Raising a lower bound a few operators at a time: two Ge–H σ bonds of methylgermane with its Ge–H8 bond stretched to 2.25 Å, with one electron removed

Methylgermane (CH₆Ge, SMILES C[GeH3]), with its Ge–H8 bond stretched from 1.49 to 2.25 Å. Bond lengths in Å: Ge–H7 1.49. We keep 4 electrons in 4 localized RHF/def2-SVP orbitals, and freeze the other 40. Filled in the mean field: 1 = σ(Ge–H7), 2 = σ(Ge–H8). Empty: 3 = σ*(Ge–H8), 4 = σ*(Ge–H7).

Let a_p and b_p remove an up and a down electron from orbital p, and E_pq = a_p†a_q + b_p†b_q. Then H = Σ h_pq E_pq + ½ Σ (pq|rs) (E_pq E_rs − δ_qr E_ps) is defined by these rounded integrals, with h_pq = h_qp and (pq|rs) = (qp|rs) = (rs|pq). Any others are set to zero. That can drop small repulsion integrals. With that and the rounding, this H is only a model of the active space. Energies are in millihartree.
h11 = −1600, h22 = −1286, h33 = −1040, h44 = −932, h12 = −51, h13 = −34, h14 = 30, h23 = −31, h24 = −50, h34 = −77
(11|11) = 578, (11|22) = 228, (11|33) = 269, (11|44) = 486, (22|22) = 448, (22|33) = 398, (22|44) = 243, (33|33) = 393, (33|44) = 277, (44|44) = 454
(12|12) = 6, (13|13) = 16, (14|14) = 112, (23|23) = 117, (24|24) = 12, (34|34) = 18
(11|12) = −4, (11|13) = −9, (11|14) = −83, (11|23) = 55, (11|24) = 34, (11|34) = 11, (22|12) = 11, (22|13) = 26, (22|14) = 29, (22|23) = −71, (22|24) = −6, (22|34) = 21, (33|12) = 8, (33|13) = 16, (33|14) = 34, (33|23) = −40, (33|24) = −3, (33|34) = 12, (44|12) = −2, (44|13) = −5, (44|14) = −68, (44|23) = 55, (44|24) = 25, (44|34) = 6
(12|13) = 9, (12|14) = 13, (12|23) = 8, (12|24) = 5, (12|34) = 7, (13|14) = 8, (13|23) = −2, (13|24) = 5, (13|34) = 13, (14|23) = 11, (14|24) = −7, (14|34) = −3, (23|24) = 13, (23|34) = −7, (24|34) = 10

Here we take one electron away, and keep the same orbitals and geometry.

E₀ is the lowest energy of this finite-basis H for N↑ = 2 up and N↓ = 1 down electrons. Write u_p = a_p†a_p and d_p = b_p†b_p for the occupations. ⟨H⟩ is linear in the moments, the expectation values of normal-ordered products, which make up the reduced density matrices (RDMs). As H is real, we can take the state to be real, so that a product and its adjoint have the same moment. Minimizing ⟨H⟩ over all values of the moments that meet a chosen set of necessary conditions is a semidefinite program, and gives a lower bound (the variational 2-RDM method, or bootstrap).

The N-representability conditions that we impose are:
- Sum rules: ⟨(N↑ − 2)X⟩ = ⟨(N↓ − 1)X⟩ = 0, where X is 1, a_p†a_q or b_p†b_q.
- Products of occupations have the moments of some probability distribution over determinants. Any other moment has the box bounds ±0.5.
- The square O†O has ⟨O†O⟩ ≥ 0 for every real combination O of the operators in a chosen basis, so that their moment matrix ⟨A†B⟩ is positive semidefinite. It has a block for each way of changing N↑ and N↓: a†a (with b†b and 1), a†b, b†a, aa, ba, bb, a†a†, a†b†, b†b†, a, b, a† and b†. Complete blocks give the P (pair), Q (hole pair) and G (particle–hole) conditions.

This H is small enough to diagonalize, so we do that first. To make a trial state, we take the main kets of the exact lowest state, and optimize and round their amplitudes. This trial state, which we don't normalize, gives an upper bound. In its kets, pq creates the singlet pair a_p†b_q† + a_q†b_p†, pp creates a_p†b_p†, and a lone p creates a_p†.
ψ = 1000|11 2⟩ − 243|22 1⟩ − 234|11 3⟩ + 102|13 2⟩ − 89|44 2⟩ + 44|14 2⟩ + 43|33 1⟩ + 41|22 4⟩ + 32|23 1⟩ − 29|11 4⟩ − 27|34 2⟩ + 20|44 3⟩ − 18|33 2⟩ + 15|22 3⟩ − 12|14 3⟩ − 8|33 4⟩ + 8|34 1⟩ − 5|23 4⟩
Its energy is U ≈ −3503.086, and its correlation energy, counted from the determinant of its most occupied natural orbitals, is 14.8. The orbitals hold 1.91, 1.00, 0.07 and 0.02 electrons. By the gap we mean U minus the lower bound, and by a gain or loss a rise or fall of the lower bound. We also solve with complete blocks beforehand, and use that bound and E₀ to judge our progress and decide when to stop.

We start with these operators in the basis:
Complete blocks: aa, bb, a†a†
The bound is then −5794.

At each step we look for single operators or small groups that would rule out the current minimizer, and shortlist them, mainly by cheap estimates that use ψ. We try each candidate by solving again, and keep the one that raises the bound most per operator. Those that we show or work through are picked afterwards: the winner, and a sample that favours large gains and violations. Choices are made before rounding, and ties or very near ties are broken arbitrarily. Gains, losses and computed bounds follow from the rounded gaps, so a very small gain or loss shows as zero. Moments, matrix entries, weights and other diagnostics are each rounded from unrounded values, so they can disagree in the last digits, or show as zero when small. Numbers are computed in floating point unless they are called proved. Proved bounds are rounded outwards, and the windows between them come from the printed numbers, as do percentages. By the minimizer we mean the optimal moments, taken near their analytic centre if they aren't unique.

The dual solution is a certificate: it writes ⟨H⟩ as the bound plus nonnegative terms, such as weighted squares. A term's slack is its value in ψ, so the slacks add up to the gap and show where the bound, or ψ, falls short. In a tight certificate, an operator's square can therefore have a large weight only if the operator nearly annihilates ψ. A certificate's split into squares isn't unique, so squares that we quote in different places can come from different splits.

Step 1. The gap is 2291. We try 24 candidates, and show 4.
Slack in each block or other part of the certificate, leaving out any that rounds to zero: box bounds 2248, determinants 31, aa 6, a†a† 6.
Terms with most slack, taking at most one from each block: 234(0.5 + ⟨a2†b3†b2a3⟩) has 117; 234(0.5 + ⟨a2†b2†b3a3⟩) has 115.
The off-diagonal moments that lower the minimizer's energy most, relative to ψ, are ⟨a2†b3†b2a3⟩ = −0.5 (0.00 in ψ; coefficient 234 in ⟨H⟩, counting every term with this moment), ⟨a2†b2†b3a3⟩ = −0.5 (−0.01 in ψ; coefficient 234 in ⟨H⟩) and ⟨a1†b4†b1a4⟩ = −0.5 (0.00 in ψ; coefficient 224 in ⟨H⟩).
Gains from some candidates: a2†b3 and a3†b2 → 117; b1†a1 and b4†a4 → 112; b2a2 and b3a3 → 117; a2†b1†, a2†b3† and a2†b4† → 126.
A larger group can help where its members can't. So when progress is slow, we may also add many of a block's operators at once, and repeatedly drop those that the certificate needs least. Of the groups along the way that are small enough for one step (never over 14) and keep over 15% of the gain that the pruning starts with, we take the one that gains most per operator. Blocks that are hardly violated or lack fewer than four operators are left out. A dash means that the operators added gain too little to be worth pruning, or that pruning left no such group.
block | lowest eigenvalue if complete | missing operators | gain from all | group left by pruning | its gain | per operator
a†a | −4.9 | 33 | 2289 | a1†a4, u2, a2†a3, u3, d1, b1†b2, b1†b3, b1†b4, b2†b3, b3†b2, b4†b1, d4 | 1458 | 122
a†b | −2.9 | 16 | 2259 | a1†b1, a1†b2, a1†b3, a1†b4, a2†b1, a2†b3, a2†b4, a3†b1, a3†b2, a3†b4, a4†b1, a4†b2, a4†b3, a4†b4 | 1653 | 118
b†a | −2.5 | 16 | 1477 | b1†a1, b1†a2, b1†a3, b1†a4, b2†a1, b2†a2, b2†a3, b2†a4, b3†a2, b3†a3, b3†a4, b4†a1, b4†a3, b4†a4 | 1170 | 84
ba | −3.9 | 16 | 2270 | b1a1, b4a1, b1a2, b2a2, b3a2, b4a2, b2a3, b3a3, b1a4, b4a4 | 1451 | 145
a†b† | −3.8 | 16 | 1873 | a1†b1†, a1†b4†, a2†b1†, a2†b2†, a2†b3†, a2†b4†, a3†b1†, a3†b2†, a3†b3†, a3†b4†, a4†b1†, a4†b4† | 1323 | 110
b†b† | −0.76 | 6 | 84 | – | – | –
b | −0.69 | 4 | 84 | – | – | –
b† | −0.41 | 4 | 31 | – | – | –
We keep b1a1, b4a1, b1a2, b2a2, b3a2, b4a2, b2a3, b3a3, b1a4 and b4a4.

Step 2. The gap is 840. We try 13 candidates, and show 8.
Slack by part: box bounds 755, determinants 3, aa 15, ba 52, a†a† 15.
(a) The minimizer has ⟨a1†b2†b3a3⟩ = 0.5 (0.00 in ψ; coefficient −4 in ⟨H⟩), ⟨a1†b2†b3a2⟩ = −0.5 (0.00 in ψ; coefficient 16 in ⟨H⟩), ⟨u1d2⟩ = 0.05, ⟨u2d3⟩ = 0.00, ⟨u3d3⟩ = 0.00 and ⟨d3a2†a3⟩ = 0.00. For O = b2a1 + 0.7 b3a2 − 0.7 b3a3,
⟨O†O⟩ = ⟨u1d2⟩ + 0.49⟨u2d3⟩ + 0.49⟨u3d3⟩ + 1.4⟨a1†b2†b3a2⟩ − 1.4⟨a1†b2†b3a3⟩ − 0.98⟨d3a2†a3⟩ = 0.05 + 0.00 + 0.00 − 0.70 − 0.70 + 0.00 = −1.35, against 0.06 in ψ.
Adding b2a1 would constrain ⟨d2a1†a3⟩, ⟨a1†b2†b1a4⟩, ⟨u1b2†b4⟩, ⟨a1†b2†b3a2⟩ and 6 more, whose box-bound terms have slack 21 + 13 + 9 + 8 + 30 = 81. It gains 90.
(b) The minimizer has ⟨a1†b3†b1a3⟩ = −0.5 (0.01 in ψ; coefficient 32 in ⟨H⟩), ⟨u3b1†b4⟩ = −0.5 (0.00 in ψ; coefficient 68 in ⟨H⟩), ⟨a3†b4†b3a4⟩ = −0.5 (0.00 in ψ; coefficient 36 in ⟨H⟩), ⟨u1d3⟩ = 0.00, ⟨u3d1⟩ = 0.00, ⟨u3d4⟩ = 0, ⟨u4d3⟩ = 0, ⟨d3a1†a4⟩ = −0.5, ⟨a1†b3†b4a3⟩ = −0.5 and ⟨a3†b1†b3a4⟩ = −0.5. For O = b3a1 + b1a3 + b4a3 + b3a4,
⟨O†O⟩ = ⟨u1d3⟩ + ⟨u3d1⟩ + ⟨u3d4⟩ + ⟨u4d3⟩ + 2⟨a1†b3†b1a3⟩ + 2⟨a1†b3†b4a3⟩ + 2⟨d3a1†a4⟩ + 2⟨u3b1†b4⟩ + 2⟨a3†b1†b3a4⟩ + 2⟨a3†b4†b3a4⟩ = 0.00 (diagonal) − 6.00 (cross terms) = −6.00, against 0.07 in ψ.
Adding b3a1, b1a3, b4a3 and b3a4 would constrain ⟨u3b1†b4⟩, ⟨u3b2†b4⟩, ⟨u1b1†b3⟩, ⟨u4b1†b3⟩ and 34 more, whose box-bound terms have slack 49 + 28 + 22 + 21 + 265 = 385. They gain 476.
Gains from other candidates: b2†b3 and b2†b4 → 53; b3a1, b4a3 and b3a4 → 321; b1a3 → 51; b1a3, b4a3 and b3a4 → 347; b3a4 → 77; b3 and b4 → 53.
We keep b3a1, b1a3, b4a3 and b3a4. To see why b1a3 and b1a2 go together, note that b1a3|11 3⟩ = b1a2|11 2⟩. These kets have amplitudes −234 and 1000 in ψ, so they cancel in b1a3 + 0.23 b1a2. Its square averages to 0.010 in ψ, against 0.057 for b1a3 alone. The new certificate has b1a3 in the square of b1a3 + 0.2 b4a3 + 0.15 b1a2 + 0.06 b3a1 + …, with weight 248, and its cross terms with b1a3 supply all of the coefficient 32 of ⟨a1†b3†b1a3⟩ in ⟨H⟩.

Step 3. The gap is 364. We try 13 candidates, and show 9.
Slack by part: box bounds 289, determinants 1, aa 17, ba 41, a†a† 16.
Terms with most slack: 79(0.5 + ⟨u1b2†b3⟩) has 41; 79(0.5 + ⟨u4b2†b3⟩) has 40.
(a) The minimizer has ⟨u4b2†b3⟩ = −0.5 (0.00 in ψ; coefficient 110 in ⟨H⟩), ⟨u4⟩ = 0.09, ⟨u4d2⟩ = 0 and ⟨u4d3⟩ = 0.00. For O = b2†a4 − b3†a4,
⟨O†O⟩ = [⟨u4⟩ − ⟨u4d2⟩] + [⟨u4⟩ − ⟨u4d3⟩] + 2⟨u4b2†b3⟩ = 0.09 + 0.09 − 1.00 = −0.82, against 0.023 in ψ.
Adding b2†a4 and b3†a4 would constrain ⟨u4b2†b3⟩, whose box-bound term has slack 40. They gain 32.
(b) The minimizer has ⟨a1†b4†b2a4⟩ = 0.5 (0.00 in ψ; coefficient −14 in ⟨H⟩), ⟨a1†b3†b2a4⟩ = −0.5 (0.00 in ψ; coefficient 22 in ⟨H⟩), ⟨u1d3⟩ = 0.01, ⟨u1d4⟩ = 0.01 and ⟨u1b3†b4⟩ = 0.01. For O = b2a4 + 0.7 b3a1 − 0.7 b4a1,
⟨O†O⟩ = ⟨u4d2⟩ + 0.49⟨u1d3⟩ + 0.49⟨u1d4⟩ + 1.4⟨a1†b3†b2a4⟩ − 1.4⟨a1†b4†b2a4⟩ − 0.98⟨u1b3†b4⟩ = 0.00 + 0.00 + 0.00 − 0.70 − 0.70 − 0.01 = −1.41, against less than 0.01 in ψ.
Adding b2a4 would constrain ⟨u4b2†b3⟩, ⟨u4b1†b2⟩, ⟨a2†b3†b2a4⟩, ⟨a1†b1†b2a4⟩ and 7 more, whose box-bound terms have slack 40 + 17 + 13 + 12 + 59 = 141. It gains 157.
(c) The minimizer has ⟨u4b1†b2⟩ = 0.5 (0.00 in ψ; coefficient −4 in ⟨H⟩), ⟨d2⟩ = 0.00 and ⟨d1d2⟩ = 0. For O = b1†b2 − 0.9 u4,
⟨O†O⟩ = [⟨d2⟩ − ⟨d1d2⟩] + 0.81⟨u4⟩ − 1.8⟨u4b1†b2⟩ = 0.00 + 0.07 − 0.90 = −0.83, against 0.066 in ψ.
Adding u4 and b1†b2 would constrain ⟨u4b1†b2⟩, whose box-bound term has slack 17. They gain 26.
Gains from other candidates: u4 and b2†b3 → 37; u4 and b3†b2 → 38; a2†b2 and a2†b3 → 79; b1†a1, b1†a4 and b2†a3 → 56; b1†a4 and b2†a4 → 25; b2a1 → 148.
We keep b2a4, which takes a pair from σ(Ge–H8) and σ*(Ge–H7). Note that b2a4|22 4⟩ = −b1a1|11 2⟩. These kets have amplitudes 41 and 1000 in ψ, so they cancel in b2a4 + 0.041 b1a1. Its square averages to 0.000020 in ψ, against 0.0015 for b2a4 alone. The new certificate has b2a4 in the square of b2a4 − 0.2 b2a3 + 0.19 b3a4 + 0.06 b1a1 + …, with weight 209, and its cross terms with b2a4 supply 79 of the coefficient 110 of ⟨u4b2†b3⟩ in ⟨H⟩.

Step 4. The gap is 206.5. We try 12 candidates, and show 8.
Terms with most slack: 79(0.5 + ⟨u1b2†b3⟩) has 41; the square of b1a4 − 0.48 b4a4 + 0.45 b4a1 − 0.39 b1a1 + … with weight 328 has 23.
(a) The minimizer has ⟨u1b1†b2⟩ = 0.5 (0.22 in ψ; coefficient −8 in ⟨H⟩), ⟨u1⟩ = 0.91, ⟨d2⟩ = 0.00 and ⟨d1d2⟩ = 0. For O = b1†b2 − 0.4 u1,
⟨O†O⟩ = [⟨d2⟩ − ⟨d1d2⟩] + 0.16⟨u1⟩ − 0.8⟨u1b1†b2⟩ = 0.00 + 0.15 − 0.40 = −0.25, against 0.036 in ψ.
Adding u1 and b1†b2 would constrain ⟨u1b1†b2⟩, whose box-bound term has slack 17. They gain 22.9.
(b) The minimizer has ⟨b2†b3⟩ = −0.25 (0.02 in ψ; coefficient −62 in ⟨H⟩), ⟨d3⟩ = 0.01, ⟨u2d2⟩ = 0.00, ⟨u2d3⟩ = 0.00 and ⟨u2b2†b3⟩ = 0.00. For O = a2†b2 + a2†b3,
⟨O†O⟩ = [⟨d2⟩ − ⟨u2d2⟩] + [⟨d3⟩ − ⟨u2d3⟩] + 2[⟨b2†b3⟩ − ⟨u2b2†b3⟩] = 0.00 + 0.01 − 0.50 = −0.49, against 0.005 in ψ.
Adding a2†b2 and a2†b3 gains 38.8.
(c) The minimizer has ⟨a1†b2†b3a3⟩ = 0.5 (0.00 in ψ; coefficient −4 in ⟨H⟩), ⟨a1†b2†b3a4⟩ = −0.5 (0.00 in ψ; coefficient 22 in ⟨H⟩), ⟨u1d2⟩ = 0.00, ⟨u3d3⟩ = 0.00, ⟨u4d3⟩ = 0.00 and ⟨d3a3†a4⟩ = 0.00. For O = b2a1 − 0.7 b3a3 + 0.7 b3a4,
⟨O†O⟩ = ⟨u1d2⟩ + 0.49⟨u3d3⟩ + 0.49⟨u4d3⟩ − 1.4⟨a1†b2†b3a3⟩ + 1.4⟨a1†b2†b3a4⟩ − 0.98⟨d3a3†a4⟩ = 0.00 + 0.00 + 0.00 − 0.70 − 0.70 + 0.00 = −1.40, against 0.05 in ψ.
Adding b2a1 would constrain ⟨u1b2†b3⟩, ⟨u1b1†b2⟩, ⟨a1†b2†b1a4⟩, ⟨a1†b2†b3a4⟩ and 8 more, whose box-bound terms have slack 41 + 17 + 13 + 11 + 52 = 134. It gains 185.2.
Gains from other candidates: a1†b1, a1†b2 and a4†b2 → 78.6; a1†b1 and a4†b2 → 12.6; a1†b2 and a1†b3 → 39.6; b1†a1 and b2†a1 → 20.3; b1†a1 and b2†a4 → 12.1.
We keep b2a1, which takes a pair from σ(Ge–H7) and σ(Ge–H8). Note that b2a1|22 1⟩ = −b1a1|11 2⟩. These kets have amplitudes −243 and 1000 in ψ, so they cancel in b2a1 − 0.24 b1a1. Its square averages to 0.00056 in ψ, against 0.052 for b2a1 alone. The new certificate has b2a1 in the square of b2a1 + 0.61 b2a4 + 0.31 b3a1 − 0.23 b1a1 + …, with weight 128, and its cross terms with b2a1 supply 79 of the coefficient 110 of ⟨u1b2†b3⟩ in ⟨H⟩.

If a square averages to −v at the minimizer, forcing it up to zero should raise the bound by about kv²/2, where k is its stiffness. A new operator often gains more than that, since it allows other squares too. One extra solve gives the stiffness of every square: 1/k = gᵀ(∇²Φ)⁻¹g, where g is the gradient of that average with respect to the independent moments, and Φ = −μ Σ log det is the interior-point solver's barrier, summed over the blocks and scalar inequalities, at the central path's point with μ = gap/200. These estimates can be a poor guide, so we leave them out at steps where box bounds account for much of the gap.

Step 5. The gap is 21.26. We try 12 candidates, and show 8.
(a) The minimizer has ⟨u1b1†b4⟩ = 0.15 (0.04 in ψ; coefficient −166 in ⟨H⟩), ⟨b1†b4⟩ = 0.004 (0.036 in ψ; coefficient 60 in ⟨H⟩), ⟨d1⟩ = 0.90, ⟨d4⟩ = 0.03, ⟨u1d1⟩ = 0.89 and ⟨u1d4⟩ = 0.02. For O = a1†b1 + a1†b4,
⟨O†O⟩ = [⟨d1⟩ − ⟨u1d1⟩] + [⟨d4⟩ − ⟨u1d4⟩] + 2[⟨b1†b4⟩ − ⟨u1b1†b4⟩] = 0.01 + 0.01 − 0.29 = −0.27, against 0.007 in ψ.
Adding a1†b1 and a1†b4 would give the enlarged matrix the lowest eigenvalue −0.13, whose eigenvector's square has stiffness 1300, which suggests a gain of 11. They gain 11.00.
(b) The minimizer has ⟨u1⟩ = 0.99. For O = a1†b1† − a1†b4†,
⟨O†O⟩ = [1 − ⟨u1⟩ − ⟨d1⟩ + ⟨u1d1⟩] + [1 − ⟨u1⟩ − ⟨d4⟩ + ⟨u1d4⟩] − 2[⟨u1b1†b4⟩ − ⟨b1†b4⟩] = 0.00 + 0.00 − 0.29 = −0.29, against 0.012 in ψ.
Adding a1†b1† and a1†b4† would give eigenvalue −0.13 and stiffness 1300, so we expect 11. They gain 11.00.
(c) The minimizer has ⟨u1b1†b4⟩ = 0.15 (0.04 in ψ; coefficient −166 in ⟨H⟩) and ⟨b1†b4⟩ = 0.004 (0.036 in ψ; coefficient 60 in ⟨H⟩). For A = a1†b1, B = a1†b4 and C = a1†b2,
⟨A†A⟩ = ⟨d1⟩ − ⟨u1d1⟩ = 0.01
⟨A†B⟩ = ⟨b1†b4⟩ − ⟨u1b1†b4⟩ = −0.14, ⟨B†B⟩ = ⟨d4⟩ − ⟨u1d4⟩ = 0.01
⟨A†C⟩ = ⟨b1†b2⟩ − ⟨u1b1†b2⟩ = −0.07, ⟨B†C⟩ = ⟨b2†b4⟩ − ⟨u1b2†b4⟩ = −0.01, ⟨C†C⟩ = ⟨d2⟩ − ⟨u1d2⟩ = 0
So O = A + 0.9B + 0.5C has ⟨O†O⟩ = −0.31, against 0.007 in ψ.
Adding a1†b1, a1†b2 and a1†b4 would give eigenvalue −0.16 and stiffness 900, so we expect 12. They gain 12.74.
Gains from other candidates: u1, u2 and b1†b4 → 10.34; u1, d1 and b1†b4 → 6.82; a1†b2 and a2†b1 → 2.55; a2†b1 and a2†b4 → 9.34; a1†b1† and a2†b2† → 2.17.
We keep a1†b1 and a1†b4.

Step 6. The gap is 10.26. We try 19 candidates.
Slack by part: determinants 1.2, a†b 0.6, aa 0.5, ba 7.5, a†a† 0.5.
Terms with most slack: the square of b4a4 + 0.66 b4a2 + 0.59 b2a4 + 0.38 b3a2 + … with weight 106 has 5.3.
Off the diagonal, the energy is lowered most by ⟨a1†b1†b4a4⟩ = −0.102 (−0.082 in ψ; coefficient 224 in ⟨H⟩), ⟨a2†a4⟩ = 0.008 (−0.024 in ψ; coefficient −100 in ⟨H⟩), ⟨a1†a4⟩ = −0.01 (0.03 in ψ; coefficient 60 in ⟨H⟩) and ⟨u2a1†a4⟩ = −0.02 (0.02 in ψ; coefficient 48 in ⟨H⟩).
As a check, we then solve for each operator not yet in block a†b, with these gains: a1†b2 → 1.74; a1†b3 → 0.55; a2†b1 → 3.45; a2†b2 → 1.03; a2†b3 → 0.38; a2†b4 → 0.18; a3†b1 → 0.15; a3†b2 → 0.26; a3†b3 → 0.26; a3†b4 → 0.18; a4†b1 → 1.29; a4†b2 → 1.36; a4†b3 → 0.64; a4†b4 → 0.50.
The best of these is also the best of our candidates. We keep a2†b1, which moves an electron from σ(Ge–H7) to σ(Ge–H8) and flips its spin. The operator a2†b1 + 2 a1†b1 puts an electron into the combination of orbitals φ2 + 2φ1 (where φ_p is orbital p), which already holds 0.99 up electrons. So its square averages to only 0.0044 in ψ, against 0.049 for a2†b1 alone. The new certificate has a2†b1 in the square of a1†b1 + 0.69 a2†b1 − 0.28 a1†b4, with weight 47, and its cross terms with a2†b1 supply 18 of the coefficient 26 of ⟨a1†b1†b4a2⟩ in ⟨H⟩.

Step 7. The gap is 6.81. We try 18 candidates, and show 9.
Terms with most slack: the square of b4a4 + 0.78 b2a4 + 0.55 b3a3 + 0.41 b3a2 + … with weight 169 has 1.8; the square of a1†b4 + 0.24 a1†b1 − 0.2 a2†b1 with weight 129 has 0.9.
Off the diagonal, the energy is lowered most by ⟨u1b1†b4⟩ = 0.064 (0.042 in ψ; coefficient −166 in ⟨H⟩), ⟨a1†b1†b4a4⟩ = −0.096 (−0.082 in ψ; coefficient 224 in ⟨H⟩), ⟨u2a1†a4⟩ = −0.01 (0.02 in ψ; coefficient 48 in ⟨H⟩) and ⟨a1†a4⟩ = −0.002 (0.027 in ψ; coefficient 60 in ⟨H⟩).
add | lowest eigenvector of the enlarged matrix | eigenvalue −v | eigenvector's square in ψ | k | kv²/2 | gain
a1†a4, b4†b1 | a1†a4 + 0.1 b4†b1 | −0.0031 | 0.0041 | 44000 | 0.21 | 0.21
a1†b2 | 0.9 a1†b2 + 0.3 a1†b4 + 0.3 a1†b1 − 0.2 a2†b1 | −0.0074 | 0.0053 | 1100 | 0.03 | 0.46
a2†b2, a2†b3, a2†b4 | 0.6 a1†b1 + 0.5 a2†b2 − 0.5 a2†b3 + 0.3 a2†b1 + … | −0.056 | 0.0006 | 330 | 0.52 | 1.25
a2†b3 | 0.7 a2†b3 − 0.6 a1†b1 − 0.4 a2†b1 + … | −0.035 | 0.0005 | 730 | 0.45 | 0.91
a3†b2 | 0.7 a2†b1 + 0.5 a1†b1 − 0.4 a3†b2 − 0.2 a1†b4 | −0.0092 | 0.0011 | 8500 | 0.36 | 0.41
a4†b1 | a1†b4 − 0.2 a2†b1 − 0.09 a4†b1 + … | −0.0077 | 0.00090 | 87000 | 2.6 | 2.29
a4†b2 | 0.9 a1†b4 − 0.3 a4†b2 − 0.2 a2†b1 + 0.06 a1†b1 | −0.0075 | 0.00068 | 100000 | 2.8 | 2.44
a4†b4 | 0.7 a4†b4 − 0.7 a1†b4 + 0.2 a2†b1 + 0.06 a1†b1 | −0.0060 | 0.0014 | 95000 | 1.7 | 1.52
a1†b1†, a4†b4† | a1†b1† + 0.1 a4†b4† | −0.0042 | 0.0038 | 87000 | 0.77 | 0.75
We keep a4†b2, which moves an electron from σ(Ge–H8) to σ*(Ge–H7) and flips its spin. The new certificate has a4†b2 in the square of a1†b4 − 0.32 a4†b2 + 0.12 a1†b1 − 0.03 a2†b1, with weight 470.

Step 8. The gap is 4.37. We try 18 candidates, and show 6.
Slack by part: determinants 1.13, a†b 0.14, aa 0.37, ba 2.36, a†a† 0.37.
Terms with most slack: the square of b2a4 + 0.86 b3a3 + 0.71 b4a3 + 0.66 b3a2 + … with weight 94 has 1.5; 322⟨u2u4d2⟩ has 0.5.
Off the diagonal, the energy is lowered most by ⟨u2a1†a4⟩ = 0.000 (0.025 in ψ; coefficient 48 in ⟨H⟩), ⟨u2b1†b3⟩ = 0.037 (0.058 in ψ; coefficient 52 in ⟨H⟩) and ⟨a1†b1†b2a4⟩ = −0.070 (−0.037 in ψ; coefficient 26 in ⟨H⟩).
add | eigenvector | −v | in ψ | k | kv²/2 | gain
a1†a2, b1†b2, b1†b3 | 0.7 a1†a2 − 0.5 b1†b2 + 0.5 b1†b3 | −0.063 | 0.019 | 180 | 0.36 | 0.27
a1†b2 | 0.8 a1†b2 − 0.5 a2†b1 − 0.2 a1†b1 − 0.1 a4†b2 + … | −0.032 | 0.0084 | 320 | 0.16 | 1.16
a2†b2 | 0.7 a2†b2 + 0.7 a1†b1 + 0.1 a2†b1 + 0.04 a1†b4 + … | −0.072 | 0.0007 | 160 | 0.41 | 0.30
a2†b3 | 0.7 a2†b3 − 0.6 a1†b1 − 0.4 a2†b1 − 0.03 a1†b4 + … | −0.040 | 0.0004 | 720 | 0.58 | 0.65
a3†b2 | 0.6 a2†b1 − 0.5 a3†b2 + 0.5 a1†b1 + 0.3 a1†b4 + … | −0.017 | 0.0007 | 6000 | 0.87 | 0.64
a4†b4 | 0.7 a4†b4 − 0.6 a1†b4 + 0.3 a1†b1 + 0.3 a2†b1 + … | −0.0016 | 0.00054 | 110000 | 0.14 | 0.23
We keep a1†b2, which moves an electron from σ(Ge–H8) to σ(Ge–H7) and flips its spin. Since a1†b2 puts an electron into the nearly full σ(Ge–H7), it nearly annihilates ψ, and its square averages to only 0.0017 there. The new certificate has a1†b2 in the square of a1†b2 − 0.17 a4†b2 − 0.022 a1†b1 + …, with weight 373, and its cross terms with a1†b2 supply −17 of the coefficient −102 of ⟨b1†b2⟩ in ⟨H⟩.

Step 9. The gap is 3.21. We try 18 candidates, and show 12.
Slack by part: determinants 0.54, a†b 0.20, aa 0.33, ba 1.81, a†a† 0.33.
Terms with most slack: the square of b3a3 + 0.87 b4a3 + 0.75 b3a2 + 0.55 b4a1 + … with weight 101 has 1.1.
(a) The minimizer has ⟨u1b1†b3⟩ = 0.083 (0.070 in ψ; coefficient −18 in ⟨H⟩), ⟨b1†b3⟩ = 0.063 (0.067 in ψ; coefficient −68 in ⟨H⟩), ⟨d1⟩ = 0.928, ⟨d3⟩ = 0.009, ⟨u1d1⟩ = 0.912 and ⟨u1d3⟩ = 0.009. For O = a1†b3 + 0.7 a1†b1,
⟨O†O⟩ = [⟨d3⟩ − ⟨u1d3⟩] + 0.49[⟨d1⟩ − ⟨u1d1⟩] + 1.4[⟨b1†b3⟩ − ⟨u1b1†b3⟩] = 0.000 + 0.008 − 0.028 = −0.020, against 0.0025 in ψ.
Adding a1†b3 would give eigenvalue −0.016 and stiffness 1300, so we expect 0.17. It gains 0.60.
(b) The minimizer has ⟨a1†b1†b2a3⟩ = −0.038 (−0.013 in ψ; coefficient 18 in ⟨H⟩), ⟨u2d1⟩ = 0.887 (0.881 in ψ), ⟨a1†b1†b2a2⟩ = −0.0008 (−0.0041 in ψ; coefficient 12 in ⟨H⟩), ⟨d2⟩ = 0.054, ⟨u1d2⟩ = 0.052, ⟨u3d1⟩ = 0.05 and ⟨d1a2†a3⟩ = −0.203. For O = a2†b1 + 0.7 a1†b2 − 0.3 a3†b1,
⟨O†O⟩ = [⟨d1⟩ − ⟨u2d1⟩] + 0.49[⟨d2⟩ − ⟨u1d2⟩] + 0.09[⟨d1⟩ − ⟨u3d1⟩] − 1.4⟨a1†b1†b2a2⟩ + 0.6⟨d1a2†a3⟩ + 0.42⟨a1†b1†b2a3⟩ = 0.0410 + 0.0010 + 0.0790 + 0.0011 − 0.1218 − 0.0160 = −0.0157, against 0.0057 in ψ.
Adding a3†b1 would give eigenvalue −0.015 and stiffness 5700, so we expect 0.64. It gains 0.69.
Gains from other candidates: a1†a2 and b1†b3 → 0.02; a2†b2 → 0.03; a2†b3 → 0.50; a3†b2 → 0.48; a3†b3 → 0.65; a3†b4 → 0.28; a4†b1 → 0.22; a4†b4 → 0.16; a1†b1†, a1†b3† and a2†b1† → 0.16; a1†b3†, a2†b1† and a2†b3† → 0.19.
We keep a3†b1, which moves an electron from σ(Ge–H7) to σ*(Ge–H8) and flips its spin. Note that a2†b1|11 3⟩ = −a3†b1|11 2⟩. These kets have amplitudes −234 and 1000 in ψ, so they cancel in a2†b1 − 0.23 a3†b1. Its square averages to 0.00079 in ψ, against 0.049 for a2†b1 alone. The new certificate has a3†b1 in the square of a2†b1 + 0.33 a1†b2 + 0.24 a1†b1 − 0.21 a3†b1 + …, with weight 97, and its cross terms with a3†b1 supply 42 of the coefficient 110 of ⟨d1a2†a3⟩ in ⟨H⟩.

Step 10. The gap is 2.518. We try 16 candidates, and show 11.
(a) The minimizer has ⟨a1†b3†b1a2⟩ = −0.027 (0.004 in ψ; coefficient 18 in ⟨H⟩), ⟨u2b1†b3⟩ = 0.032 (0.058 in ψ; coefficient 52 in ⟨H⟩), ⟨d1⟩ = 0.928, ⟨d3⟩ = 0.009, ⟨u1d1⟩ = 0.917, ⟨u2d1⟩ = 0.88, ⟨u2d3⟩ = 0.003, ⟨b1†b3⟩ = 0.062 and ⟨d1a1†a2⟩ = 0.021. For O = a2†b3 − 0.9 a1†b1 − 0.6 a2†b1,
⟨O†O⟩ = [⟨d3⟩ − ⟨u2d3⟩] + 0.81[⟨d1⟩ − ⟨u1d1⟩] + 0.36[⟨d1⟩ − ⟨u2d1⟩] + 1.8⟨a1†b3†b1a2⟩ − 1.2[⟨b1†b3⟩ − ⟨u2b1†b3⟩] − 1.08⟨d1a1†a2⟩ = 0.006 + 0.009 + 0.017 − 0.049 − 0.036 − 0.023 = −0.076, against 0.0011 in ψ.
Adding a2†b3 would give eigenvalue −0.036 and stiffness 580, so we expect 0.38. It gains 0.844.
(b) The minimizer has ⟨a1†b3†b1a3⟩ = 0.015 (0.006 in ψ; coefficient 32 in ⟨H⟩). For A = b1†b3 and B = a1†a3,
⟨A†A⟩ = ⟨d3⟩ − ⟨d1d3⟩ = 0.009
⟨A†B⟩ = ⟨a1†b3†b1a3⟩ = 0.0151, ⟨B†B⟩ = ⟨u3⟩ − ⟨u1u3⟩ = 0.013
So O = A − 0.9B has ⟨O†O⟩ = −0.0077, against 0.0043 in ψ.
Adding a1†a3 and b1†b3 would give eigenvalue −0.0041 and stiffness 11000, so we expect 0.092. They gain 0.082.
Gains from other candidates: a1†b3 → 0.896; a3†b2 → 0.198; a3†b3 → 0.413; a3†b4 → 0.130; a4†b1 → 0.288; a4†b3 → 0.562; a4†b4 → 0.171; a1†b1† and a1†b3† → 0.087; a1†b3†, a2†b1† and a2†b3† → 0.343.
We keep a1†b3, which moves an electron from σ*(Ge–H8) to σ(Ge–H7) and flips its spin. Since a1†b3 takes an electron from the nearly empty σ*(Ge–H8), it nearly annihilates ψ, and its square averages to only 0.0008 there. The new certificate has a1†b3 in the square of a1†b3 − 0.21 a1†b4 + 0.06 a1†b2 − 0.018 a2†b1 + …, with weight 409, and its cross terms with a1†b3 supply 15 of the coefficient 18 of ⟨a1†b1†b3a2⟩ in ⟨H⟩.

Step 11. The gap is 1.622. We try 15 candidates, and show 9.
Terms with most slack: the square of b4a1 + 0.79 b4a3 + 0.73 b3a3 + 0.7 b3a1 + … with weight 122 has 0.67; the square of a4a3 − 0.3 a4a1 + 0.26 a4a2 − 0.07 a2a1 + … with weight 53 has 0.16.
(a) The minimizer has ⟨a1†b2†b1a2⟩ = 0.024 (0.003 in ψ; coefficient 12 in ⟨H⟩), ⟨d1⟩ = 0.926, ⟨d2⟩ = 0.057, ⟨u1d1⟩ = 0.915 and ⟨u2d2⟩ = 0.057. For O = a2†b2 + 0.8 a1†b1,
⟨O†O⟩ = [⟨d2⟩ − ⟨u2d2⟩] + 0.64[⟨d1⟩ − ⟨u1d1⟩] − 1.6⟨a1†b2†b1a2⟩ = 0.000 + 0.007 − 0.038 = −0.031, against 0.0033 in ψ.
Adding a2†b2 would give eigenvalue −0.023 and stiffness 110, so we expect 0.029. It gains 0.255.
(b) The minimizer has ⟨a1†b3†b1a2⟩ = −0.026 (0.004 in ψ; coefficient 18 in ⟨H⟩), ⟨d3⟩ = 0.007 and ⟨u2d3⟩ = 0.003. For O = a2†b3 − 0.9 a1†b1,
⟨O†O⟩ = [⟨d3⟩ − ⟨u2d3⟩] + 0.81[⟨d1⟩ − ⟨u1d1⟩] + 1.8⟨a1†b3†b1a2⟩ = 0.004 + 0.009 − 0.047 = −0.034, against 0.018 in ψ.
Adding a2†b3 would give eigenvalue −0.031 and stiffness 540, so we expect 0.26. It gains 0.328.
Gains from other candidates: a1†a2, a3†a2 and b1†b3 → 0.114; a2†b4 → 0.262; a3†b2 → 0.148; a3†b3 → 0.283; a4†b1 → 0.320; a4†b4 → 0.181; a1†b3†, a2†b1† and a2†b3† → 0.126.
We keep a2†b3, which moves an electron from σ*(Ge–H8) to σ(Ge–H8) and flips its spin.

Step 12. The gap is 1.294. We try 14 candidates.
Slack by part: a†b 0.10, aa 0.26, ba 0.67, a†a† 0.26.
As a check, we then solve for each operator not yet in block a†b, with these gains: a2†b2 → 0.157; a2†b4 → 0.219; a3†b2 → 0.125; a3†b3 → 0.040; a3†b4 → 0.169; a4†b1 → 0.393; a4†b3 → 0.289; a4†b4 → 0.185.
The best of these is also the best of our candidates. We keep a4†b1, which moves an electron from σ(Ge–H7) to σ*(Ge–H7) and flips its spin. Note that a1†b4|44 2⟩ = −a4†b1|11 2⟩. These kets have amplitudes −89 and 1000 in ψ, so they cancel in a1†b4 − 0.089 a4†b1. Its square averages to 0.00071 in ψ, against 0.0079 for a1†b4 alone. The new certificate has a4†b1 in the square of a1†b4 + 0.37 a1†b2 + 0.29 a1†b3 − 0.1 a4†b1 + …, with weight 420, and its cross terms with a4†b1 supply 82 of the coefficient 224 of ⟨a1†b1†b4a4⟩ in ⟨H⟩.

Step 13. The gap is 0.901. We try 13 candidates, and show 6.
Terms with most slack: the square of b4a1 + 0.79 b4a3 + 0.24 b3a3 − 0.19 b3a1 + … with weight 213 has 0.31; the square of a4a3 + 0.24 a4a2 − 0.21 a4a1 − 0.05 a2a1 + … with weight 64 has 0.13.
(a) The minimizer has ⟨a1†b4†b1a2⟩ = −0.013 (0.002 in ψ; coefficient 26 in ⟨H⟩). For A = a1†b4†, B = a2†b1† and C = a2†b4†,
⟨A†A⟩ = 1 − ⟨u1⟩ − ⟨d4⟩ + ⟨u1d4⟩ = 0.013
⟨A†B⟩ = ⟨a1†b4†b1a2⟩ = −0.013, ⟨B†B⟩ = 1 − ⟨u2⟩ − ⟨d1⟩ + ⟨u2d1⟩ = 0.006
⟨A†C⟩ = −⟨a1†a2⟩ + ⟨d4a1†a2⟩ = −0.023, ⟨B†C⟩ = −⟨b1†b4⟩ + ⟨u2b1†b4⟩ = −0.009, ⟨C†C⟩ = 1 − ⟨u2⟩ − ⟨d4⟩ + ⟨u2d4⟩ = 0.05
So O = A + B + 0.5C has ⟨O†O⟩ = −0.027, against 0.0085 in ψ.
Adding a1†b4†, a2†b1† and a2†b4† would give eigenvalue −0.012 and stiffness 1500, so we expect 0.11. They gain 0.106.
(b) The minimizer has ⟨a1†b4†b1a2⟩ = −0.013 (0.002 in ψ; coefficient 26 in ⟨H⟩), ⟨d1⟩ = 0.928, ⟨d4⟩ = 0.010, ⟨u1d1⟩ = 0.917, ⟨u2d4⟩ = 0.008, ⟨u3d1⟩ = 0.06, ⟨d1a1†a3⟩ = 0.09 and ⟨a2†b1†b4a3⟩ = −0.04. For O = a1†b1 − a2†b4 + 0.1 a3†b1,
⟨O†O⟩ = [⟨d1⟩ − ⟨u1d1⟩] + [⟨d4⟩ − ⟨u2d4⟩] + 0.01[⟨d1⟩ − ⟨u3d1⟩] + 2⟨a1†b4†b1a2⟩ − 0.2⟨d1a1†a3⟩ + 0.2⟨a2†b1†b4a3⟩ = 0.011 + 0.002 + 0.009 − 0.026 − 0.018 − 0.008 = −0.030, against 0.0028 in ψ.
Adding a2†b4 would give eigenvalue −0.017 and stiffness 1200, so we expect 0.17. It gains 0.294.
Gains from other candidates: a2†b2 → 0.099; a3†b2 → 0.054; a3†b4 → 0.181; a1†b4†, a2†b1† and a3†b4† → 0.086.
We keep a2†b4, which moves an electron from σ*(Ge–H7) to σ(Ge–H8) and flips its spin.

Step 14. The gap is 0.607. We try 9 candidates, and show 5.
Slack by part: a†b 0.06, aa 0.22, ba 0.12, a†a† 0.21.
(a) The minimizer has ⟨a1†b2†b1a2⟩ = 0.008 (0.003 in ψ; coefficient 12 in ⟨H⟩) and ⟨u2d2⟩ = 0.0555 (0.0530 in ψ). For A = a2†b2 and B = a1†b1,
⟨A†A⟩ = ⟨d2⟩ − ⟨u2d2⟩ = 0.0007
⟨A†B⟩ = −⟨a1†b2†b1a2⟩ = −0.0077, ⟨B†B⟩ = ⟨d1⟩ − ⟨u1d1⟩ = 0.011
So O = A + 0.5B has ⟨O†O⟩ = −0.0043, against 0.00079 in ψ.
Adding a2†b2 would give eigenvalue −0.0056 and stiffness 1200, so we expect 0.019. It gains 0.033.
(b) The minimizer has ⟨a2†b1†b4a4⟩ = 0.002 (−0.002 in ψ; coefficient −14 in ⟨H⟩) and ⟨d4a2†a3⟩ = −0.0031 (−0.0023 in ψ; coefficient 110 in ⟨H⟩). For A = a2†b4, B = a1†b4, C = a3†b4 and D = a4†b1,
⟨A†A⟩ = ⟨d4⟩ − ⟨u2d4⟩ = 0.00152
⟨A†B⟩ = −⟨d4a1†a2⟩ = 0.00043, ⟨B†B⟩ = ⟨d4⟩ − ⟨u1d4⟩ = 0.00796
⟨A†C⟩ = −⟨d4a2†a3⟩ = 0.00309, ⟨B†C⟩ = −⟨d4a1†a3⟩ = 0.00099, ⟨C†C⟩ = ⟨d4⟩ − ⟨u3d4⟩ = 0.0082
⟨A†D⟩ = −⟨a2†b1†b4a4⟩ = −0.0023, ⟨B†D⟩ = −⟨a1†b1†b4a4⟩ = 0.0828, ⟨C†D⟩ = −⟨a3†b1†b4a4⟩ = 0.0089, ⟨D†D⟩ = ⟨d1⟩ − ⟨u4d1⟩ = 0.925
So O = A − 0.8B − 0.4C + 0.08D has ⟨O†O⟩ = −0.00022, against 0.00044 in ψ.
Adding a3†b4 would give eigenvalue −0.00023 and stiffness 1400000, so we expect 0.037. It gains 0.069.
Gains from other candidates: a3†b2 → 0.043; a3†b3 → 0.017; a4†b3 → 0.037.
We keep a3†b4, which moves an electron from σ*(Ge–H7) to σ*(Ge–H8) and flips its spin.

Step 15. The gap is 0.538. We try 9 candidates, and show 7.
Terms with most slack: the square of a4a3 − 0.26 a4a1 + 0.23 a4a2 + 0.05 a3a1 + … with weight 72 has 0.11; the square of a1†a2† − 0.26 a2†a3† − 0.23 a1†a3† − 0.05 a2†a4† + … with weight 72 has 0.11.
(a) The minimizer has ⟨a1†b2†b1a2⟩ = 0.007 (0.003 in ψ; coefficient 12 in ⟨H⟩) and ⟨u2d2⟩ = 0.0557 (0.0530 in ψ). For A = a2†b2 and B = a1†b1,
⟨A†A⟩ = ⟨d2⟩ − ⟨u2d2⟩ = 0.0006
⟨A†B⟩ = −⟨a1†b2†b1a2⟩ = −0.0073, ⟨B†B⟩ = ⟨d1⟩ − ⟨u1d1⟩ = 0.011
So O = A + 0.5B has ⟨O†O⟩ = −0.0040, against 0.00079 in ψ.
Adding a2†b2 would give eigenvalue −0.0052 and stiffness 1300, so we expect 0.018. It gains 0.022.
(b) The minimizer has ⟨a1†a2†a4a3⟩ = 0.043 (0.008 in ψ; coefficient −12 in ⟨H⟩). For A = a2†a3, B = b1†b4, C = u2 and D = a4†a1,
⟨A†A⟩ = ⟨u3⟩ − ⟨u2u3⟩ = 0.0511
⟨A†B⟩ = ⟨a2†b4†b1a3⟩ = −0.0087, ⟨B†B⟩ = ⟨d4⟩ − ⟨d1d4⟩ = 0.0102
⟨A†C⟩ = ⟨a2†a3⟩ = −0.215, ⟨B†C⟩ = ⟨u2b1†b4⟩ = 0.033, ⟨C†C⟩ = ⟨u2⟩ = 0.95
⟨A†D⟩ = −⟨a1†a2†a4a3⟩ = −0.043, ⟨B†D⟩ = ⟨a1†b1†b4a4⟩ = −0.082, ⟨C†D⟩ = ⟨u2a1†a4⟩ = 0.01, ⟨D†D⟩ = ⟨u1⟩ − ⟨u1u4⟩ = 0.98
So O = A + 0.9B + 0.2C + 0.1D has ⟨O†O⟩ = −0.0056, against 0.0023 in ψ.
Adding u2, a2†a3, a4†a1 and b1†b4 would give eigenvalue −0.0031 and stiffness 47000, so we expect 0.23. They gain 0.205.
Gains from other candidates: a1†a4, u2, d1 and b4†b2 → 0.046; a3†b2 → 0.019; a3†b3 → 0.004; a4†b4 → 0.011; a1†b2†, a1†b3†, a1†b4† and a2†b1† → 0.002.
We keep u2, a2†a3, a4†a1 and b1†b4.

With 31 operators added, the bound is −3503.419 and the gap is 0.333. We stop here to keep the program small.

To judge what completing one block would gain, we can add up kv²/2 over the negative eigenvectors that it would have at the last minimizer:
block | lowest eigenvalue | Σ kv²/2 | gain
a†a | −0.0061 | 0.48 | 0.316
a†b | −0.0091 | 0.10 | 0.081
b†a | 0 | 0 | 0.000
a†b† | −0.0062 | 0.077 | 0.044
b†b† | 0.0026 | 0 | 0.000
Completing every block, which gives all of P, Q and G, would leave a gap of 0.015. Adding the T1 and T2 conditions as well, ⟨O†O + OO†⟩ ≥ 0 for every cubic O, would leave 0.015.

To see which of the first 14 choices still matter, we take each out of the final basis in turn:
operators | gain when added | loss if removed now
b1a1, b4a1, b1a2, b2a2, b3a2, b4a2, b2a3, b3a3, b1a4, b4a4 | 1451 | 925
b3a1, b1a3, b4a3, b3a4 | 476 | 349
b2a4 | 157 | 81.7
b2a1 | 185.2 | 36.9
a1†b1, a1†b4 | 11.00 | 3.05
a2†b1 | 3.45 | 1.546
a4†b2 | 2.44 | 0.037
a1†b2 | 1.16 | 1.783
a3†b1 | 0.69 | 0.696
a1†b3 | 0.896 | 0.408
a2†b3 | 0.328 | 0.261
a4†b1 | 0.393 | 0.381
a2†b4 | 0.294 | 0.182
a3†b4 | 0.069 | 0.082

Call an orbital full if it holds over 1.5 electrons in ψ, empty if under 0.5, and otherwise half-full. This is what the bound loses when a whole class of operators is taken out of the basis, leaving aside the constant and any linear operators:
takes electrons from | puts them into | operators | loss
half-full | half-full | 1 | 0.205
empty | half-full | 3 | 0.696
full | empty | 3 | 1.234
empty | full | 3 | 3.47
full | full | 1 | 0.695
half-full | full | 1 | 1.783
full | half-full | 1 | 1.546
empty | empty | 1 | 0.082
half-full | empty | 1 | 0.037
full, half-full | – | 4 | 57.6
empty, full | – | 8 | 420
empty, half-full | – | 8 | 545
empty, empty | – | 6 | 606
full, full | – | 1 | 2.083
half-full, half-full | – | 1 | 199.4
– | full, half-full | 1 | 0.000
– | empty, full | 2 | 0.000
– | empty, half-full | 2 | 0.000
– | empty, empty | 1 | 0.000

The sum-of-squares certificate for the conditions that we chose, rounded to rational numbers and verified in exact arithmetic, proves E₀ ≥ −3503.419. These are some of its main squares:
weight | operator | slack
742 | a1†b4 + 0.17 a1†b3 − 0.12 a2†b4 + 0.12 a3†b4 + … | 0.001
501 | b4a1 + 0.31 b2a2 + 0.29 b3a2 − 0.26 b4a2 + … | 0.005
354 | b4a4 − 0.12 b1a4 + 0.09 b1a1 − 0.07 b4a3 + … | 0.006
344 | b3a2 + 0.34 b2a3 − 0.33 b2a2 + 0.28 b3a1 + … | 0.003
240 | a1†b1 − 0.2 a2†b4 − 0.19 a4†b2 + 0.16 a2†b1 + … | 0.001
230 | a2†b1 − 0.24 a3†b1 + 0.2 a4†b2 + 0.2 a3†b4 + … | 0.008

With the trial state, we have proved −3503.419 ≤ E₀ ≤ −3503.085, a window of 0.334, or 2.3% of ψ's correlation energy. Our earlier diagonalization gave E₀ ≈ −3503.101, so the lower bound is off by 0.318 and the upper by 0.016.